Delsarte–Yudin bounds for 45 particles on the sphere S²¹ with the Gaussian core exp(−r²)

N = 45 classical particles lie on the unit sphere in ℝ²², and r is the chord between two. The energy E sums exp(−r²) over all 990 pairs, and E₀ is its minimum.

Bounds are rounded outwards (lower ones down, upper ones up). Gaps come from the printed bounds, and shares of the gap are rounded so that they add up.

With t = x·y = 1 − r²/2, a pair has f(t) = exp(2t − 2). The zonal polynomials of S²¹ are P₁ = t, P₂ = (22t² − 1)/21, P₃ = (8t³ − t)/7, P₄ = (208t⁴ − 48t² + 1)/161, … By the addition theorem, each structure factor S_k = 1 + (2/45) Σ_pairs P_k(t) is a sum of squares. For h = Σ c_k P_k,
E = 1012.5 c₀ − 22.5 h(1) + Σ_pairs (f − h) + 22.5 Σ_(k≥1) c_k S_k,
so E₀ ≥ 1012.5 c₀ − 22.5 h(1) if h ≤ f and c₁, c₂, … ≥ 0.

Where should h touch f? The uniform moments are ⟨t^j⟩ = 0, 1/22, 0, 1/176, … If S₁ to S_m vanished, a particle's 44 partners would have Σ t^j = 45⟨t^j⟩ − 1 = −1, 23/22, −1, −131/176, … up to j = m. Rule m, the Gauss or Radau quadrature for these sums, puts w partners at each root t of a polynomial. As f's derivatives are nonnegative, its Hermite interpolant there is an h ≤ f. Each has c_k ≥ 0, and proves E₀ ≥ 22.5 Σ w f. The last column is the rule's own 1 + Σ w P_(m+1)(t), which no real configuration can make negative. All entries are calculated from the unrounded t and w.
m | polynomial | t (w) | f(t) | lower bound | S_(m+1)
1 | 44t + 1 | −0.023 (44) | 0.1293 | 128.02 | −1.1
2 | (t + 1)(946t − 1) | −1 (1.05), 0.001 (42.95) | 0.01832, 0.1356 | 131.506 | −0.052
3 | 484t² + 462t − 1 | −0.957 (1.14), 0.002 (42.86) | 0.01997, 0.1359 | 131.5825 | 2.2
At m = 4, the rule has a root outside (−1, 1). Rule 3 has S₅ = 0.13, S₆ = 1.8, S₇ = 0.24, S₈ = 1.7, S₉ = 0.35, and nothing negative up to k = 16, so by duality those degrees add nothing.

For an explicit h of degree 3, round the nodes to −0.95, −0.95, 0, 0 (doubled where h is tangent). Calculated unrounded and shown to 7 decimals, f's divided differences are
order 0: 0.0202419, 0.0202419, 0.1353353, 0.1353353
order 1: 0.0404838, 0.1211509, 0.2706706
order 2: 0.0849127, 0.1573891
order 3: 0.0762909
h = 0.0202419 + 0.0404838(t + 0.95) + 0.0849127(t + 0.95)² + 0.0762909(t + 0.95)²t
= 0.1353353 + 0.2706706t + 0.2298655t² + 0.0762909t³
= 0.1457837 + 0.2802069 P₁ + 0.219417 P₂ + 0.0667546 P₃.
Here f − h = (t + 0.95)²t² f⁽⁴⁾(ξ)/24 ≥ 0, h(1) = 0.7121622 and E₀ ≥ 131.582.

The best of 1000 numerical descents has, numerically, 2 kinds of site (40 + 5). Its pairs lie at t = −1 (×20), −0.809 (×5), 0 (×960), 0.309 (×5), where f = 0.01832, 0.02684, 0.1353, 0.2511 (at the unrounded t). Its verified energy gives 131.5825 ≤ E₀ ≤ 131.6778. Random positions average 146.68, so the correlation energy (the amount that the upper bound saves) is 15.00. Relative to the correlation energy, the gap is 24% at degree 1, 1.1% at 2 and 0.64% at 3.

Of the remaining gap of 0.0953, Σ (f − h) supplies 45.1% (all shares are uncertified, and from unrounded values). Here the trial's pairs are assigned to the relaxed optimum's nearest shell in t:
r | partners, relaxed | partners, trial | share of gap
1.413 | 42.9 | 42.89 | 41.4%
1.978 | 1.14 | 1.11 | 3.7%
The S_k supply 54.9%. Forbidding P_k at degree 3 adds the last column to the relative gap. A 0 means zero within the solvers' tolerance.
k | c_k | relaxed S_k | trial S_k | share of gap | loss
1 | 0.280 | 0 | 0 | 0% | 488%
2 | 0.219 | 0 | 0.011 | 54.9% | 24%
3 | 0.0666 | 0 | 0 | 0% | 0.51%

No slack term can exceed the gap, so a ground state has every r ≥ 0.73 (by interval bounds on the last f − h; the trial's least is 1.176) and S₁ ≤ 0.0953/(22.5c₁) ≤ 0.016, or |Σx| ≤ 0.85.